9 + 3 unequal charges on the sphere S² with the inverse-cube repulsion 1/r³

12 classical particles lie on the unit sphere in ℝ³: 9 of kind A with charge q = 1 and 3 of kind B with charge q = 2. A pair at chord distance r has the energy qq′ times 1/r³. Enclose the lowest total energy E₀.

Bounds are rounded outwards (lower ones down, upper ones up). Unless stated otherwise, gaps come from the printed bounds.

With t = x·y = 1 − r²/2, two unit charges have f(t) = 1/(2 − 2t)^(3/2). The zonal polynomials of S² are P₁ = t, P₂ = (3t² − 1)/2, P₃ = (5t³ − 3t)/2, P₄ = (35t⁴ − 30t² + 3)/8, … By the addition theorem, Σ_ij z_i z_j P_k(t_ij) ≥ 0 for any weights z.

First take z = q. Then any h = Σ c_k P_k ≤ f with c₁, c₂, … ≥ 0 gives E₀ ≥ [225c₀ − 21h(1)]/2, as Σq = 15 and Σq² = 21. That is the Delsarte–Yudin problem for M = 75/7 ≈ 10.714 equal particles. If their low multipoles vanished, a particle's partners would have Σ t^j = M⟨t^j⟩ − 1, with the uniform average ⟨t^j⟩, that is −1, 2.5714, −1, 1.1429, −1, … The best h of degree m touches f at the nodes t of their Gauss or Radau rule, with weights w, and proves 10.5 Σ w f. The table uses the unrounded t and w.
m | t (w) | f(t) | lower bound
1 | −0.103 (9.71) | 0.3052 | 31.1
2 | −1 (2.33), 0.180 (7.38) | 0.1250, 0.4764 | 39.99
3 | −0.655 (4.42), 0.357 (5.3) | 0.1660, 0.6861 | 45.86
4 | −1 (0.75), −0.505 (4.21), 0.396 (4.75) | 0.1250, 0.1915, 0.7531 | 47.00

A single h touches f at the same t for all pairs, whatever their charges. Instead give pairs of the kinds a and b their own h_ab = c_ab + Σ G_k[a, b] P_k ≤ f. If the matrices G_k are positive semidefinite, each multipole term T_k = ½ Σ_ij q_i q_j G_k[a_i, a_j] P_k(t_ij) is nonnegative, and E is a constant plus Σ_pairs qq′(f − h_ab) + Σ T_k. A certificate of degree 4, checked in interval arithmetic, is
h_AA = 0.8125 + 1.423 P₁ + 1.204 P₂ + 0.703 P₃ + 0.234 P₄
h_AB = 0.7192 + 1.141 P₁ + 0.851 P₂ + 0.415 P₃ + 0.109 P₄
h_BB = 0.6319 + 0.915 P₁ + 0.602 P₂ + 0.245 P₃ + 0.051 P₄
The G_k pass an exact positivity test, with determinants 0.00016, 0.00061, 1.0×10⁻⁵, 5.3×10⁻⁵. The constant is qq′c_ab for each pair, less ½q² Σ_k G_k[a, a] for each particle:
E₀ ≥ 36 × 0.8125 + 54 × 0.7192 + 12 × 0.6319 − 4.5 × 3.564 − 6 × 1.813 = 48.7536.

Semidefinite programs give the best certificates. The middle columns are the dual optimum's nearest shell with at least 0.05 partners, as t (partners), and are uncertified.
degree | A around A | A around B | B around B | lower bound | seconds
1 | −0.05 (8) | −0.118 (9) | −0.19 (2) | 31.2 | 0.05
2 | 0.255 (5.58) | 0.159 (7.77) | 0.05 (0.95) | 40.40 | 0.07
4 | 0.522 (3.21) | 0.369 (5.15) | 0.173 (0.63) | 48.782 | 0.1
5 | 0.513 (3.12) | 0.39 (5.14) | 0.205 (0.37) | 48.951 | 0.1
9 | 0.514 (3.16) | 0.39 (5.01) | 0.203 (0.48) | 48.963 | 0.3
16 | 0.514 (3.17) | 0.39 (4.99) | 0.203 (0.5) | 48.963 | 0.7

The best of 800 numerical descents (point group C3v) has its nearest pairs in these ranges (up to four in a row).
pairs | t (partners) | energy of all such pairs
A around A | 0.53 to 0.46 (4), −0.27 to −0.35 (2.67), −0.5 (0.67), −0.96 (0.67) | 22.227
A around B | 0.44 to 0.38 (3), −0.39 (2), −0.56 (2), −0.67 (1) | 20.244
B around B | 0.26 (2) | 6.682
So 48.963 ≤ E₀ ≤ 49.153. Relative to the upper bound, the gap is 4.4% with a single h of degree 4, and with matrices 37% at degree 1, 18% at 2, 0.75% at 4, 0.41% at 5, 0.39% at 9 and 0.39% at 16.

From unrounded values, the last gap comes from f − h on AB pairs (57%), f − h on AA pairs (20%), f − h on BB pairs (8%), T₃ (4%) and other terms, each no larger (11% in all). In the degree-16 certificate, the top eigenvectors of G₁, G₂, …, times the charges, weight a B 1.57, 1.37, 1.11, 0.73, −0.02 times as much as an A, against the charge ratio 2.